Three-index conditions on a few orbitals: cyclic ozone (O₃), (12e, 9o)

The model geometry is D3h, with these bond lengths in Å: O1–O2, O1–O3, O2–O3 1.40. H is the Coulomb Hamiltonian of 12 electrons in the 9 natural orbitals of a ¹A₁ CASSCF/cc-pVDZ solution, with 6 inner orbitals (4 a₁, 2 b₂) kept full. This finite model is defined by its integrals in double precision, and its lower bounds say nothing about the continuum.

Orbitals (C2v labels; main atomic weights):
1 (b₁): π(O–O); O 2p 99%
2 (a₂): π*(O2–O3); O2/O3 2p 100%
3 (b₁): π*(O1–O2, O1–O3); O1 2p 67%, O2/O3 2p 33%
4 (a₁): σ(O–O); O 2p 97%
5 (a₁): σ(O2–O3); O2/O3 2p 84%, O1 2p 15%
6 (b₂): σ(O1–O2, O1–O3); O1 2p 51%, O2/O3 2p 48%
7 (b₂): σ*(O–O); O 2p 99%
8 (a₁): σ*(O1–O2, O1–O3); O1 2p 44%, O2/O3 2p 40%
9 (b₂): σ*(O2–O3); O2/O3 2p 72%, O2/O3 2s 12%

The determinant Φ with occupations |222222000⟩ lies at −224.2533 hartree. E is H's lowest singlet eigenvalue, in millihartree (mEh) from there, and −E will be called the correlation energy. On which orbitals must T1 and T2′ be imposed to mend the DQG lower bound?

Energy bounds are rounded outwards (lower ones down, upper ones up). The gaps and percentages that follow come from the printed numbers.

⟨H⟩ is linear in the one- and two-electron density matrices (the moments), so its minimum under conditions that every state obeys is a lower bound, here certified in interval arithmetic. The minimizing moments are called the optimum. With annihilators a, occupations n = a†a and their total N, ⟨B†B⟩ ≥ 0 for any linear combination B of monomials aa (D), a†a† (Q) or a†a (G). For aaa (T1) or a†aa (T2), the three-electron terms cancel in ⟨B†B + BB†⟩ ≥ 0. T2′ is ⟨B†B + CC†⟩ ≥ 0, where C is of type a†aa and B adds single annihilators to it. The moments are spin-invariant, and obey the sum rules ⟨X(N − 12)⟩ = ⟨XS_z⟩ = 0 for X = 1 or a†a.

Full CI (666 ¹A₁ functions) gives a state Ψ with the leading weights |222222000⟩ 0.890, |222211110⟩ 0.013, |222220200⟩ 0.011, |222202200⟩ 0.011, |222121110⟩ 0.011, |222112101⟩ 0.011 and occupations 1.999, 1.996, 1.996, 1.942, 1.919, 1.919, 0.100, 0.065, 0.065. Ψ proves E ≤ −182.98 and is numerically exact, so a lower bound's gap to that is its own slack. DQG gives E ≥ −199.64 in 0.5 s, a gap of 16.66 mEh, or 9.1% of the correlation energy.

Restricted to k orbitals, T1 and T2′ are matrices with one row for each operator, or k(2k² − k + 1) spin-adapted rows. The DQG optimum, with (uncertified) occupations 1.998, 1.991, 1.991, 1.937, 1.906, 1.906, 0.126, 0.073, 0.073, violates them by over 10⁻⁵ on 5 of the 36 pairs, 39 of the 84 triples and 105 of the 126 quadruples of orbitals. An eigenvalue is the least value of a condition's mean square over B with coefficients of norm 1. Each line below adds the conditions on one of the most violated sets to DQG, or on all sets of a size at once, as separate matrices.
orbitals | rows | lowest eigenvalue | E ≥ | DQG gap closed
{1,3} | 14 | −0.00009 | −199.63 | 0.1%
{2,4} | 14 | −0.00006 | −199.64 | 0%
{4,5,8} | 48 | −0.0051 | −199.55 | 0.5%
{4,5,9} | 48 | −0.0044 | −199.46 | 1.1%
{4,8,9} | 48 | −0.0044 | −199.42 | 1.3%
{4,5,7,9} | 116 | −0.014 | −197.81 | 11%
{4,6,8,9} | 116 | −0.0090 | −198.98 | 4.0%
{4,5,8,9} | 116 | −0.0087 | −198.96 | 4.1%
{4,6,7,9} | 116 | −0.0079 | −199.38 | 1.6%
all pairs | 504 | – | −199.63 | 0.1%
all triples | 4032 | – | −199.29 | 2.1%

Now grow the best of those quadruples, 4 [σ(O–O)], 5 [σ(O2–O3)], 7 [σ*(O–O)] and 9 [σ*(O2–O3)], by adding each time the orbital that exposes the lowest eigenvalue. The DQG optimum violates T1 on the set. Take B₁ = a₉↑a₇↑a₅↑ and B₂ = a₉↑a₇↑a₄↑ (braces are anticommutators).
rounded mean of | Ψ | DQG
{B₁†, B₁} = n₅↑n₇↑n₉↑ + (1−n₅↑)(1−n₇↑)(1−n₉↑) = 1 − n₅↑ − n₇↑ − n₉↑ + n₅↑n₇↑ + n₅↑n₉↑ + n₇↑n₉↑ | 0.0071 | 0.0086
{B₂†, B₂} = n₄↑n₇↑n₉↑ + (1−n₄↑)(1−n₇↑)(1−n₉↑) | 0.0120 | 0.0084
{B₁†, B₂} = [n₇↑n₉↑ − (1−n₇↑)(1−n₉↑)]a†₅↑a₄↑ = −(1 − n₇↑ − n₉↑)a†₅↑a₄↑ | −0.0088 | −0.0097
In the last column the cross term's size exceeds the Cauchy–Schwarz limit √(0.0086×0.0084) = 0.0085. For B = B₁ + B₂, ⟨B†B + BB†⟩ = 0.0086 + 0.0084 − 2×0.0097 = −0.0024, against 0.0015 in Ψ.
The DQG optimum violates T2′ on the set. Take B₁ = a†₉↓a₇↑a₄↑ and B₂ = a†₇↓a₉↑a₄↑.
rounded mean of | Ψ | DQG
{B₁†, B₁} = n₄↑n₇↑(1−n₉↓) + (1−n₄↑)(1−n₇↑)n₉↓ = n₉↓ + n₄↑n₇↑ − n₄↑n₉↓ − n₇↑n₉↓ | 0.0413 | 0.0565
{B₂†, B₂} = n₄↑(1−n₇↓)n₉↑ + (1−n₄↑)n₇↓(1−n₉↑) | 0.0142 | 0.0002
{B₁†, B₂} = −[n₄↑ + (1−n₄↑)]a†₇↑a†₇↓a₉↓a₉↑ = −a†₇↑a†₇↓a₉↓a₉↑ | −0.0104 | −0.0140
In the last column the cross term's size exceeds the Cauchy–Schwarz limit √(0.0565×0.0002) = 0.0034. For B = B₁ + 3B₂, ⟨B†B + BB†⟩ = 0.0565 + 9×0.0002 − 6×0.0140 = −0.0257, against 0.1067 in Ψ. With 116 rows on {4,5,7,9} (0.7 s), E ≥ −197.81: 11% of the DQG gap is closed.

Adding orbital 1, 2, 3, 6 or 8 would expose an eigenvalue of −0.00032, −0.0019, −0.00091, −0.0083 or −0.0067, so 6 [σ(O1–O2, O1–O3)] is next. The previous optimum violates T1 on the enlarged set. Take B₁ = a₉↑a₆↑a₅↑, B₂ = a₉↑a₆↑a₄↑, B₃ = a₉↑a₇↑a₄↑ and B₄ = a₉↑a₇↑a₅↑.
rounded mean of | Ψ | optimum
{B₁†, B₁} = n₅↑n₆↑n₉↑ + (1−n₅↑)(1−n₆↑)(1−n₉↑) = 1 − n₅↑ − n₆↑ − n₉↑ + n₅↑n₆↑ + n₅↑n₉↑ + n₆↑n₉↑ | 0.013451 | 0.016133
{B₂†, B₂} = n₄↑n₆↑n₉↑ + (1−n₄↑)(1−n₆↑)(1−n₉↑) | 0.011251 | 0.013635
{B₃†, B₃} = n₄↑n₇↑n₉↑ + (1−n₄↑)(1−n₇↑)(1−n₉↑) | 0.011957 | 0.009241
{B₄†, B₄} = n₅↑n₇↑n₉↑ + (1−n₅↑)(1−n₇↑)(1−n₉↑) | 0.007115 | 0.008745
{B₁†, B₂} = [n₆↑n₉↑ − (1−n₆↑)(1−n₉↑)]a†₅↑a₄↑ = −(1 − n₆↑ − n₉↑)a†₅↑a₄↑ | −0.008824 | −0.011390
{B₁†, B₃} = [n₉↑ + (1−n₉↑)]a†₅↑a†₆↑a₇↑a₄↑ = a†₅↑a†₆↑a₇↑a₄↑ | −0.000412 | −0.001511
{B₁†, B₄} = [n₅↑n₉↑ − (1−n₅↑)(1−n₉↑)]a†₆↑a₇↑ = −(1 − n₅↑ − n₉↑)a†₆↑a₇↑ | 0.000133 | −0.000641
{B₂†, B₃} = [n₄↑n₉↑ − (1−n₄↑)(1−n₉↑)]a†₆↑a₇↑ = −(1 − n₄↑ − n₉↑)a†₆↑a₇↑ | 0.000133 | −0.000574
{B₂†, B₄} = [n₉↑ + (1−n₉↑)]a†₄↑a†₆↑a₇↑a₅↑ = a†₄↑a†₆↑a₇↑a₅↑ | 0.000077 | −0.000420
{B₃†, B₄} = [n₇↑n₉↑ − (1−n₇↑)(1−n₉↑)]a†₄↑a₅↑ = −(1 − n₇↑ − n₉↑)a†₄↑a₅↑ | −0.008824 | −0.008327
For B = B₁ + B₂ + 2B₃ + 2B₄, the last column gives ⟨B†B + BB†⟩ = 0.016133 + 0.013635 + 4×0.009241 + 4×0.008745 − 2×0.011390 − 4×0.001511 − 4×0.000641 − 4×0.000574 − 4×0.000420 − 8×0.008327 = −0.000268, against 0.012474 in Ψ.
The previous optimum violates T2′ on the enlarged set. Take B₁ = a†₉↓a₆↑a₄↑, B₂ = a†₉↓a₆↑a₅↑, B₃ = a†₄↓a₉↑a₆↑ and B₄ = a†₄↓a₇↑a₆↑.
rounded mean of | Ψ | optimum
{B₁†, B₁} = n₄↑n₆↑(1−n₉↓) + (1−n₄↑)(1−n₆↑)n₉↓ = n₉↓ + n₄↑n₆↑ − n₄↑n₉↓ − n₆↑n₉↓ | 0.9192 | 0.9233
{B₂†, B₂} = n₅↑n₆↑(1−n₉↓) + (1−n₅↑)(1−n₆↑)n₉↓ | 0.9103 | 0.9031
{B₃†, B₃} = (1−n₄↓)n₆↑n₉↑ + n₄↓(1−n₆↑)(1−n₉↑) | 0.0318 | 0.0345
{B₄†, B₄} = (1−n₄↓)n₆↑n₇↑ + n₄↓(1−n₆↑)(1−n₇↑) | 0.0156 | 0.0077
{B₁†, B₂} = [n₆↑(1−n₉↓) − (1−n₆↑)n₉↓]a†₄↑a₅↑ = (n₆↑ − n₉↓)a†₄↑a₅↑ | 0.0053 | 0.0044
{B₁†, B₃} = [n₆↑ + (1−n₆↑)]a†₄↑a†₄↓a₉↓a₉↑ = a†₄↑a†₄↓a₉↓a₉↑ | −0.0674 | −0.0873
{B₁†, B₄} = [n₆↑ + (1−n₆↑)]a†₄↑a†₄↓a₉↓a₇↑ = a†₄↑a†₄↓a₉↓a₇↑ | 0.0000 | 0.0045
{B₂†, B₃} = −[n₆↑ + (1−n₆↑)]a†₄↓a†₅↑a₉↓a₉↑ = −a†₄↓a†₅↑a₉↓a₉↑ | −0.0428 | −0.0428
{B₂†, B₄} = −[n₆↑ + (1−n₆↑)]a†₄↓a†₅↑a₉↓a₇↑ = −a†₄↓a†₅↑a₉↓a₇↑ | 0.0595 | 0.0548
{B₃†, B₄} = [(1−n₄↓)n₆↑ − n₄↓(1−n₆↑)]a†₉↑a₇↑ = −(n₄↓ − n₆↑)a†₉↑a₇↑ | −0.0119 | −0.0150
For B = B₁ − B₂ + 8B₃ + 18B₄, the last column gives ⟨B†B + BB†⟩ = 0.9233 + 0.9031 + 64×0.0345 + 324×0.0077 − 2×0.0044 − 16×0.0873 + 36×0.0045 + 16×0.0428 − 36×0.0548 − 288×0.0150 = −0.3224, against 2.9457 in Ψ. With 230 rows on {4,5,6,7,9} (0.8 s), E ≥ −196.98: 16% of the DQG gap is closed.

Adding orbital 1, 2, 3 or 8 would expose an eigenvalue of −0.00095, −0.0023, −0.0026 or −0.016, so 8 [σ*(O1–O2, O1–O3)] is next. The previous optimum violates T1 on the enlarged set. Take B₁ = a₉↑a₈↑a₇↑, B₂ = a₉↑a₆↑a₄↑ and B₃ = a₈↑a₅↑a₄↑.
rounded mean of | Ψ | optimum
{B₁†, B₁} = n₇↑n₈↑n₉↑ + (1−n₇↑)(1−n₈↑)(1−n₉↑) = 1 − n₇↑ − n₈↑ − n₉↑ + n₇↑n₈↑ + n₇↑n₉↑ + n₈↑n₉↑ | 0.8944 | 0.8925
{B₂†, B₂} = n₄↑n₆↑n₉↑ + (1−n₄↑)(1−n₆↑)(1−n₉↑) | 0.0113 | 0.0109
{B₃†, B₃} = n₄↑n₅↑n₈↑ + (1−n₄↑)(1−n₅↑)(1−n₈↑) | 0.0113 | 0.0056
{B₁†, B₂} = [n₉↑ + (1−n₉↑)]a†₇↑a†₈↑a₆↑a₄↑ = a†₇↑a†₈↑a₆↑a₄↑ | 0.0392 | 0.0401
{B₁†, B₃} = −[n₈↑ + (1−n₈↑)]a†₇↑a†₉↑a₅↑a₄↑ = −a†₇↑a†₉↑a₅↑a₄↑ | 0.0392 | 0.0447
{B₂†, B₃} = [n₄↑ + (1−n₄↑)]a†₆↑a†₉↑a₈↑a₅↑ = a†₆↑a†₉↑a₈↑a₅↑ | −0.0040 | −0.0072
For B = B₁ − 6B₂ − 8B₃, the last column gives ⟨B†B + BB†⟩ = 0.8925 + 36×0.0109 + 64×0.0056 − 12×0.0401 − 16×0.0447 − 96×0.0072 = −0.2443, against 0.5428 in Ψ.
The previous optimum violates T2′ on the enlarged set. Take B₁ = a†₄↓a₈↑a₆↑, B₂ = a†₄↓a₉↑a₅↑ and B₃ = a†₄↓a₇↑a₄↑.
rounded mean of | Ψ | optimum
{B₁†, B₁} = (1−n₄↓)n₆↑n₈↑ + n₄↓(1−n₆↑)(1−n₈↑) = n₄↓ − n₄↓n₆↑ − n₄↓n₈↑ + n₆↑n₈↑ | 0.0292 | 0.0394
{B₂†, B₂} = (1−n₄↓)n₅↑n₉↑ + n₄↓(1−n₅↑)(1−n₉↑) | 0.0292 | 0.0362
{B₃†, B₃} = n₄↑(1−n₄↓)n₇↑ + (1−n₄↑)n₄↓(1−n₇↑) | 0.0217 | 0.0144
{B₁†, B₂} = [(1−n₄↓) + n₄↓]a†₆↑a†₈↑a₉↑a₅↑ = a†₆↑a†₈↑a₉↑a₅↑ | 0.0066 | 0.0084
{B₁†, B₃} = [(1−n₄↓) + n₄↓]a†₆↑a†₈↑a₇↑a₄↑ = a†₆↑a†₈↑a₇↑a₄↑ | −0.0152 | −0.0166
{B₂†, B₃} = [(1−n₄↓) + n₄↓]a†₅↑a†₉↑a₇↑a₄↑ = a†₅↑a†₉↑a₇↑a₄↑ | 0.0152 | 0.0158
For B = B₁ − B₂ + 2B₃, the last column gives ⟨B†B + BB†⟩ = 0.0394 + 0.0362 + 4×0.0144 − 2×0.0084 − 4×0.0166 − 4×0.0158 = −0.0132, against 0.0104 in Ψ. With 402 rows on {4,5,6,7,8,9} (1.6 s), E ≥ −192.02: 46% of the DQG gap is closed.

Adding orbital 1, 2 or 3 would expose an eigenvalue of −0.0022, −0.0039 or −0.0039, so 2 [π*(O2–O3)] is next. With 644 rows on {2,4,5,6,7,8,9} (2.0 s), E ≥ −190.46: 55% of the DQG gap is closed.

Adding orbital 1 or 3 would expose an eigenvalue of −0.0022 or −0.0052, so 3 [π*(O1–O2, O1–O3)] is next. With 968 rows on {2,3,4,5,6,7,8,9} (4.6 s), E ≥ −188.37: 68% of the DQG gap is closed.

Orbital 1 [π(O–O)] comes last. With 1,386 rows on {1,2,3,4,5,6,7,8,9} (8.4 s), E ≥ −185.18: 87% of the DQG gap is closed, and 2.20 mEh (1.2% of the correlation energy) is left.

Leaving one orbital out loses part of the full gain, from DQG to T1 and T2′ on all orbitals:
orbital | occupation in Ψ | E ≥ | share of the full gain lost
1 [π(O–O)] | 1.999 | −188.37 | 22%
2 [π*(O2–O3)] | 1.996 | −188.60 | 24%
3 [π*(O1–O2, O1–O3)] | 1.996 | −188.67 | 24%
4 [σ(O–O)] | 1.942 | −198.30 | 91%
5 [σ(O2–O3)] | 1.919 | −196.13 | 76%
6 [σ(O1–O2, O1–O3)] | 1.919 | −195.59 | 72%
7 [σ*(O–O)] | 0.100 | −196.29 | 77%
8 [σ*(O1–O2, O1–O3)] | 0.065 | −195.81 | 74%
9 [σ*(O2–O3)] | 0.065 | −196.41 | 78%

So 6 of the 9 orbitals, with 29% of the rows, bring 53% of what all 9 gain.